CH₃⁸⁺ as a trapezoid: a lower bound from the local energy of a combination of Slater functions

An electron moves around these fixed nuclei, with positions (x, y, z) in bohr:
  1: charge 6 at (−0.002, 0.002, 0)
  2: charge 1 at (−0.002, −0.238, 0)
  3: charge 1 at (0.207, 0.122, 0)
  4: charge 1 at (0.207, −0.358, 0)
E is the ground-state energy. In atomic units, without the constant repulsion between the nuclei, H = −∇²/2 + V, where V is the sum over the nuclei of −(charge)/(distance from the nucleus). Write Δ for ∇².
A variational calculation with many Gaussians gives E ≈ −27.890 (computed). The task is to prove a lower bound without a basis set.

Terms that are alike share a coefficient, and are written as sums:
  Σ is over all the nuclei
  Σ_A is over nucleus 1
  Σ_B is over nucleus 2
  Σ_C is over nucleus 3
  Σ_K is over the pair (1, 2), 0.24 apart
  Σ_L is over the pair (1, 3), 0.24 apart
  Σ_M is over the pair (2, 4), 0.24 apart
  Σ_N is over the pair (3, 4), 0.48 apart
Inside a sum, a is the electron's distance from the first nucleus and b from the second. So |∇a| = 1 and Δa = 2/a, and c = ∇a·∇b is the cosine of the angle between the directions to the two nuclei. Also r² = x² + y² + z².

For a positive function P, which may have cusps but no kink across a surface, the local energy of φ = P is
  W = Hφ/φ = V − ΔP/(2P).
For any state ψ, integration by parts gives ⟨ψ|H − W|ψ⟩ = ∫|∇ψ − ψ∇φ/φ|²/2 ≥ 0, so E ≥ inf W (Barta's inequality). If P is a linear combination of fixed functions, W ≥ a given bound is one linear constraint on the coefficients for each point, so the best bound comes from linear programs, and needs no integrals. Only a few constraints are active. Adding a multiple of f to P changes W at the rate ((V − W)f − Δf/2)/P. The sum of these rates, weighted by the active constraints' Lagrange multipliers, is the rate at which the best bound starts to change, so it gives the coefficient's sign. The exception is an f that outgrows P far away, as a negative coefficient would then make P negative. Limits are for ε → 0⁺. Where W diverges, the constraint is that its leading coefficient is not negative, and the rates are those of that coefficient. The rates use the printed coefficients. Multipliers and optimized values are only computed. The multipliers add up to 1, apart from those where W diverges, and negligible ones are left out. “Proved” means that P > 0 and W ≥ the bound were verified for all configurations by interval arithmetic on boxes, with 1/r as a coordinate far away, and with each pole bounded through its coefficient. Proved bounds are rounded down, and the gaps and their percentages come from the bounds and E as printed.

Far away, W tends to −k²/2 if P falls off as exp(−kr), so the bound can only approach E if k ≤ √(−2E) ≈ 7.47. Start with equal orbitals on all the nuclei, P = Σ(exp(−6.8a)). At a nucleus, W has a pole with coefficient 6.8/P minus the charge. For one nucleus of each kind:
  nucleus 1: P ≈ 1.449, coefficient −1.307
  nucleus 2: P ≈ 1.449, coefficient 3.693
  nucleus 3: P ≈ 1.291, coefficient 4.267
  nucleus 4: P ≈ 1.291, coefficient 4.267
A negative pole leaves W unbounded below, so this gives no bound.

Each new term comes from a scan of simple ones, with exponents and constants sized from the variational calculation. Every candidate in turn is added, with all the coefficients roughly optimized, and is set aside if that fails or makes them very large. One of the rest is picked by how close its bound comes to the computed E, with a penalty for a long formula. The other candidates shown are sampled afterwards, favouring those that gain, but leaving out any that beat it or nearly tie. Pairs of the candidates shown are tried too, though some may be skipped. A pair is kept only if it looks clearly better than those tried that include the term picked and have no tiny coefficient. The search also tries dropping a term that it added earlier. These tries are reported only when they are adopted.

Round 1. About 160 candidates are tried for a term βf, including these:
  f = Σ_N(exp(−3.4a − 3.4b)/(a + b)), Δf = Σ_N((−6.8/(a(a + b)) − 6.8/(b(a + b)) + 23.12(1 + c)/(a + b) − 2/(a(a + b)²) − 2/(b(a + b)²) + 13.6(1 + c)/(a + b)² + 4(1 + c)/(a + b)³) exp(−3.4a − 3.4b)).
  f = Σ_M((b − a) exp(−6.8b)), Δf = Σ_M((−2/a + 2/b − 13.6(b − a)/b + 13.6(c − 1) + 46.24(b − a)) exp(−6.8b)).
  f = Σ_C(a exp(−6.8a)), Δf = Σ_C((2/a − 27.2 + 46.24a) exp(−6.8a)). It outgrows P far away, so β ≥ 0.
  f = Σ_L(exp(−6.8a − 3.4b)), Δf = Σ_L((−13.6/a − 6.8/b + 11.56(5 + 4c)) exp(−6.8a − 3.4b)).
  f = Σ_A(exp(−6.8a)), Δf = Σ_A((46.24 − 13.6/a) exp(−6.8a)).
  f = Σ_A(a exp(−10a)), Δf = Σ_A((2/a − 40 + 100a) exp(−10a)).
With all the coefficients optimized again:
  f | best β | bound
  Σ_N(exp(−3.4a − 3.4b)/(a + b)) | no bound
  Σ_M((b − a) exp(−6.8b)) | no bound
  Σ_C(a exp(−6.8a)) | no bound
  Σ_L(exp(−6.8a − 3.4b)) | 10 | −44
  Σ_A(exp(−6.8a)) | 9.8 | −34
  Σ_A(a exp(−10a)) | −4.4 | −54
Keep Σ_A(exp(−6.8a)), so that P = Σ(exp(−6.8a)) + β Σ_A(exp(−6.8a)).
With β = 10, E ≥ −33.6 is proved, which leaves a gap of 5.7 to the computed E.
At the optimum, the active constraint is:
  (1) (0.07, −0.14, 0), 0.12 from nucleus 2: multiplier 1

Round 2. About 160 candidates are tried for a term γf, including these:
  f = Σ_B(exp(−10a)), Δf = Σ_B((100 − 20/a) exp(−10a)).
  f = Σ_A(a exp(−10a)).
  f = Σ_M((a + b) exp(−3.4a − 3.4b)), Δf = Σ_M((2/a − 6.8(a + b)/a + 2/b − 6.8(a + b)/b − 13.6(1 + c) + 23.12(1 + c)(a + b)) exp(−3.4a − 3.4b)). It outgrows P far away, so γ ≥ 0.
  f = exp(−10√(0.05 + r²)), Δf = (100r²/(0.05 + r²) + 10r²/((0.05 + r²)√(0.05 + r²)) − 30/√(0.05 + r²)) exp(−10√(0.05 + r²)).
  f = Σ_L((a + b)² exp(−3.4a − 3.4b)), Δf = Σ_L((4(a + b)/a − 6.8(a + b)²/a + 4(a + b)/b − 6.8(a + b)²/b + 4(1 + c) − 27.2(1 + c)(a + b) + 23.12(1 + c)(a + b)²) exp(−3.4a − 3.4b)). It outgrows P far away, so γ ≥ 0.
  f = Σ_N(a exp(−6.8b)), Δf = Σ_N((2/a − 13.6a/b + 46.24a − 13.6c) exp(−6.8b)). It outgrows P far away, so γ ≥ 0.
With all the coefficients optimized again:
  f | rate at (1) | best γ | bound
  Σ_B(exp(−10a)) | 0.83 | 1.3 | −33.2
  Σ_A(a exp(−10a)) | 0.12 | 6.0 | −32.8
  Σ_M((a + b) exp(−3.4a − 3.4b)) | −0.040 | no gain (meaning under about 1% of what is left to gain)
  exp(−10√(0.05 + r²)) | 0.19 | 8.3 | −32.1
  Σ_L((a + b)² exp(−3.4a − 3.4b)) | −0.15 | no gain
  Σ_N(a exp(−6.8b)) | −0.45 | no gain
Keep exp(−10√(0.05 + r²)), so that P = Σ(exp(−6.8a)) + β Σ_A(exp(−6.8a)) + γ exp(−10√(0.05 + r²)).
With γ = 8 and β = 9, E ≥ −32.2 is proved, which leaves a gap of 4.3.
At the optimum, the active constraints are:
  (1) (0.11, −0.16, 0), 0.14 from nucleus 2: multiplier 1
  (2) (ε − 0.002, 0.002, 0), on nucleus 1: the coefficient of 1/ε in W, multiplier 2

Round 3. About 160 candidates are tried for a term δf, including these:
  f = z² exp(−6.8√(0.05 + r²))/(0.05 + r²), Δf = (2/(0.05 + r²) − 47.6z²/((0.05 + r²)√(0.05 + r²)) − 14z²/(0.05 + r²)² + 46.24r²z²/(0.05 + r²)² + 34r²z²/((0.05 + r²)²√(0.05 + r²)) + 8r²z²/(0.05 + r²)³) exp(−6.8√(0.05 + r²)).
  f = Σ_M(exp(−3.4a − 3.4b)), Δf = Σ_M((−6.8/a − 6.8/b + 23.12(1 + c)) exp(−3.4a − 3.4b)).
  f = y exp(−10√(0.1 + r²)), Δf = (100r²y/(0.1 + r²) + 10r²y/((0.1 + r²)√(0.1 + r²)) − 50y/√(0.1 + r²)) exp(−10√(0.1 + r²)).
With all the coefficients optimized again:
  f | rates at (1), (2) | weighted sum | best δ | bound
  z² exp(−6.8√(0.05 + r²))/(0.05 + r²) | −0.40, 0 | −0.4 | −2.1 | −31.3
  Σ_M(exp(−3.4a − 3.4b)) | 1.1, −0.057 | 0.99 | 1.2 | −31.9
  y exp(−10√(0.1 + r²)) | −0.038, −0.000045 | −0.038 | −38 | −30.9
Keep y exp(−10√(0.1 + r²)), so that P = Σ(exp(−6.8a)) + β Σ_A(exp(−6.8a)) + γ exp(−10√(0.05 + r²)) + δy exp(−10√(0.1 + r²)).
With δ = −40, γ = 9 and β = 10, E ≥ −31 is proved, which leaves a gap of 3.1.

Round 4. So far k = 6.8. Try other values in P = Σ(exp(−ka)) + β Σ_A(exp(−ka)) + γ exp(−10√(0.05 + r²)) + δy exp(−10√(0.1 + r²)), optimizing the coefficients for each:
  k = 5.3: −39.66
  k = 5.9: −34.37
  k = 6.4: −32.22
  k = 6.8: −30.89
  k = 7: −30.90
  k = 7.4: −32.06
So k stays at 6.8.

Round 5. About 160 candidates are tried for a term ηf, including these:
  f = Σ_K(exp(−6.8a)/(0.5 + b)), Δf = Σ_K((−13.6/(a(0.5 + b)) + 46.24/(0.5 + b) − 2/(b(0.5 + b)²) + 13.6c/(0.5 + b)² + 2/(0.5 + b)³) exp(−6.8a)).
  f = z² exp(−10√(0.05 + r²)), Δf = (2 + 100r²z²/(0.05 + r²) + 10r²z²/((0.05 + r²)√(0.05 + r²)) − 70z²/√(0.05 + r²)) exp(−10√(0.05 + r²)).
  f = z² exp(−6.8√(0.1 + r²))/(0.1 + r²), Δf = (2/(0.1 + r²) − 47.6z²/((0.1 + r²)√(0.1 + r²)) − 14z²/(0.1 + r²)² + 46.24r²z²/(0.1 + r²)² + 34r²z²/((0.1 + r²)²√(0.1 + r²)) + 8r²z²/(0.1 + r²)³) exp(−6.8√(0.1 + r²)).
  f = z² exp(−6.8√(0.05 + r²))/(0.05 + r²).
  f = Σ_K(exp(−10a − 10b)), Δf = Σ_K((−20/a − 20/b + 200 + 200c) exp(−10a − 10b)).
With all the coefficients optimized again:
  f | best η | bound
  Σ_K(exp(−6.8a)/(0.5 + b)) | no gain
  z² exp(−10√(0.05 + r²)) | −31 | −30.5
  z² exp(−6.8√(0.1 + r²))/(0.1 + r²) | −2.7 | −30.5
  z² exp(−6.8√(0.05 + r²))/(0.05 + r²) | −1.3 | −30.3
  Σ_K(exp(−10a − 10b)) | no gain
Keep z² exp(−6.8√(0.05 + r²))/(0.05 + r²), so that P = Σ(exp(−6.8a)) + β Σ_A(exp(−6.8a)) + γ exp(−10√(0.05 + r²)) + δy exp(−10√(0.1 + r²)) + ηz² exp(−6.8√(0.05 + r²))/(0.05 + r²).
With η = −1.3, δ = −40, γ = 9 and β = 10, E ≥ −30.5 is proved, which leaves a gap of 2.6.

In all, P = Σ(exp(−6.8a)) + 10 Σ_A(exp(−6.8a)) + 9 exp(−10√(0.05 + r²)) − 40y exp(−10√(0.1 + r²)) − 1.3z² exp(−6.8√(0.05 + r²))/(0.05 + r²)
gives E ≥ −30.5. The gap is 9.4% of the binding energy, −E.